Local energies for the spin-1/2 XXZ model on a graph of eight sites and nine bonds

The bonds ⟨ij⟩ are 1–2, 1–3, 2–4, 3–4, 4–5, 5–6, 5–7, 6–8, 7–8. H = Σ J [SᵢˣSⱼˣ + SᵢʸSⱼʸ + Δ SᵢᶻSⱼᶻ], in the sector whose total Sᶻ is N below its maximum. Enclose the lowest eigenvalue E₀ for
  (a) N = 2; J = 4; Δ = −2
  (b) N = 2; J = 4; Δ = 3
  (c) N = 2; J = 4; Δ = 2

Bounds are rounded outwards (lower ones down, upper ones up). Percentages come from the rounded numbers as printed.

(a) Turn sites 1, 4, 6 and 7 by π about z, which reverses the sign of the transverse terms (Marshall). No off-diagonal element is positive, so by Perron–Frobenius some ground state is nonnegative and has every symmetry. Up to the site permutations (1 8)(2 6 3 7)(4 5) and (2 3), the amplitudes (with their weights) are ψ₁ on ↓↓↑↑↑↑↑↑ (4), ψ₂ on ↓↑↑↓↑↑↑↑ (2), ψ₃ on ↓↑↑↑↓↑↑↑ (2), ψ₄ on ↓↑↑↑↑↓↑↑ (4), ψ₅ on ↓↑↑↑↑↑↑↓ (1), ψ₆ on ↑↓↓↑↑↑↑↑ (2), ψ₇ on ↑↓↑↓↑↑↑↑ (4), ψ₈ on ↑↓↑↑↓↑↑↑ (4), ψ₉ on ↑↓↑↑↑↓↑↑ (4), ψ₁₀ on ↑↑↑↓↓↑↑↑ (1). The weight w counts the configurations that share an amplitude. H is symmetric for the squared norm Σ wψ², and ⟨H⟩ = Σ wψ(Hψ)/Σ wψ². On the amplitudes, H acts as
  (Hψ)₁ = −10ψ₁ − 2ψ₂ − 2ψ₆
  (Hψ)₂ = −4ψ₁ + 2ψ₂ − 2ψ₃ − 4ψ₇
  (Hψ)₃ = −2ψ₂ + 2ψ₃ − 4ψ₄ − 4ψ₈
  (Hψ)₄ = −2ψ₃ − 2ψ₄ − 2ψ₅ − 4ψ₉
  (Hψ)₅ = −8ψ₄ − 2ψ₅
  (Hψ)₆ = −4ψ₁ − 2ψ₆ − 4ψ₇
  (Hψ)₇ = −2ψ₂ − 2ψ₆ − 6ψ₇ − 2ψ₈
  (Hψ)₈ = −2ψ₃ − 2ψ₇ + 2ψ₈ − 4ψ₉ − 2ψ₁₀
  (Hψ)₉ = −4ψ₄ − 4ψ₈ − 2ψ₉
  (Hψ)₁₀ = −8ψ₈ − 2ψ₁₀
The row sums are −14, −8, −8, −10, −10, −10, −12, −8, −10, −10, so E₀ ≥ −14 (Gershgorin).

For any positive ψ, the lowest level is a weighted average of the entry-by-entry ratios Hψ/ψ, as the overlap of ψ with that nonnegative ground state shows. So the least ratio is a lower bound (Barta), while ⟨H⟩ is an upper bound. ψ = (6, 3, 1, 1, 1, 4, 3, 1, 1, 1) gives Hψ = (−74, −32, −12, −10, −10, −44, −34, −12, −10, −10), with ratios of about −12.33, −10.67, −12, −10, −10, −11, −11.33, −12, −10, −10. The least gives E₀ ≥ −37/3 ≥ −12.3334, and ⟨H⟩ = (−1776 − 192 − 24 − 40 − 10 − 352 − 408 − 48 − 40 − 10)/(144 + 18 + 2 + 4 + 1 + 32 + 36 + 4 + 4 + 1) = −1450/123 ≤ −11.7886.

ψ = (7, 3, 1, 1, 1, 4, 3, 1, 1, 1) gives Hψ = (−84, −36, −12, −10, −10, −48, −34, −12, −10, −10), with ratios of about −12, −12, −12, −10, −10, −12, −11.33, −12, −10, −10. The least gives E₀ ≥ −12, and ⟨H⟩ = (−2352 − 216 − 24 − 40 − 10 − 384 − 408 − 48 − 40 − 10)/(196 + 18 + 2 + 4 + 1 + 32 + 36 + 4 + 4 + 1) = −1766/149 ≤ −11.8523.

Hence −12 ≤ E₀ ≤ −11.8523, a gap of 8.0% of the trial energy's depth below the best unsymmetrized configuration (at −10). Numerically (uncertified) E₀ ≈ −11.9016, so the lower bound has 67% of the slack.

(b) Now
  (Hψ)₁ = 15ψ₁ − 2ψ₂ − 2ψ₆
  (Hψ)₂ = −4ψ₁ − 3ψ₂ − 2ψ₃ − 4ψ₇
  (Hψ)₃ = −2ψ₂ − 3ψ₃ − 4ψ₄ − 4ψ₈
  (Hψ)₄ = −2ψ₃ + 3ψ₄ − 2ψ₅ − 4ψ₉
  (Hψ)₅ = −8ψ₄ + 3ψ₅
  (Hψ)₆ = −4ψ₁ + 3ψ₆ − 4ψ₇
  (Hψ)₇ = −2ψ₂ − 2ψ₆ + 9ψ₇ − 2ψ₈
  (Hψ)₈ = −2ψ₃ − 2ψ₇ − 3ψ₈ − 4ψ₉ − 2ψ₁₀
  (Hψ)₉ = −4ψ₄ − 4ψ₈ + 3ψ₉
  (Hψ)₁₀ = −8ψ₈ + 3ψ₁₀
The row sums are 11, −13, −13, −5, −5, −5, 3, −13, −5, −5, so E₀ ≥ −13.

ψ = (1, 3, 5, 2, 2, 1, 1, 4, 2, 3) gives Hψ = (7, −27, −45, −16, −10, −5, −7, −38, −18, −23), with ratios of about 7, −9, −9, −8, −5, −5, −7, −9.5, −9, −7.67. The least gives E₀ ≥ −19/2 = −9.5, and ⟨H⟩ = (28 − 162 − 450 − 128 − 20 − 10 − 28 − 608 − 144 − 69)/(4 + 18 + 50 + 16 + 4 + 2 + 4 + 64 + 16 + 9) = −1591/187 ≤ −8.5080.

ψ = (1, 9, 17, 6, 4, 2, 3, 15, 7, 10) gives Hψ = (−7, −77, −153, −52, −36, −10, −25, −133, −63, −90), with ratios of about −7, −8.56, −9, −8.67, −9, −5, −8.33, −8.87, −9, −9. The least gives E₀ ≥ −9, and ⟨H⟩ = (−28 − 1386 − 5202 − 1248 − 144 − 40 − 300 − 7980 − 1764 − 900)/(4 + 162 + 578 + 144 + 16 + 8 + 36 + 900 + 196 + 100) = −1187/134 ≤ −8.8582.

Hence −9 ≤ E₀ ≤ −8.8582, a gap of 2.4% of the trial energy's depth below the best unsymmetrized configuration (at −3). Numerically E₀ ≈ −8.8681, so the lower bound has 93% of the slack.

(c) Now
  (Hψ)₁ = 10ψ₁ − 2ψ₂ − 2ψ₆
  (Hψ)₂ = −4ψ₁ − 2ψ₂ − 2ψ₃ − 4ψ₇
  (Hψ)₃ = −2ψ₂ − 2ψ₃ − 4ψ₄ − 4ψ₈
  (Hψ)₄ = −2ψ₃ + 2ψ₄ − 2ψ₅ − 4ψ₉
  (Hψ)₅ = −8ψ₄ + 2ψ₅
  (Hψ)₆ = −4ψ₁ + 2ψ₆ − 4ψ₇
  (Hψ)₇ = −2ψ₂ − 2ψ₆ + 6ψ₇ − 2ψ₈
  (Hψ)₈ = −2ψ₃ − 2ψ₇ − 2ψ₈ − 4ψ₉ − 2ψ₁₀
  (Hψ)₉ = −4ψ₄ − 4ψ₈ + 2ψ₉
  (Hψ)₁₀ = −8ψ₈ + 2ψ₁₀
The row sums are 6, −12, −12, −6, −6, −6, 0, −12, −6, −6, so E₀ ≥ −12.

ψ = (1, 4, 6, 3, 3, 2, 2, 5, 3, 4) gives Hψ = (−2, −32, −52, −24, −18, −8, −10, −46, −26, −32), with ratios of about −2, −8, −8.67, −8, −6, −4, −5, −9.2, −8.67, −8. The least gives E₀ ≥ −46/5 = −9.2, and ⟨H⟩ = (−8 − 256 − 624 − 288 − 54 − 32 − 80 − 920 − 312 − 128)/(4 + 32 + 72 + 36 + 9 + 8 + 16 + 100 + 36 + 16) = −386/47 ≤ −8.2127.

ψ = (1, 7, 13, 6, 5, 2, 3, 12, 7, 9) gives Hψ = (−8, −56, −112, −52, −38, −12, −24, −102, −58, −78), with ratios of about −8, −8, −8.62, −8.67, −7.6, −6, −8, −8.5, −8.29, −8.67. The least gives E₀ ≥ −26/3 ≥ −8.6667, and ⟨H⟩ = (−32 − 784 − 2912 − 1248 − 190 − 48 − 288 − 4896 − 1624 − 702)/(4 + 98 + 338 + 144 + 25 + 8 + 36 + 576 + 196 + 81) = −6362/753 ≤ −8.4488.

Hence −8.6667 ≤ E₀ ≤ −8.4488, a gap of 3.4% of the trial energy's depth below the best unsymmetrized configuration (at −2). Numerically E₀ ≈ −8.4596, so the lower bound has 95% of the slack.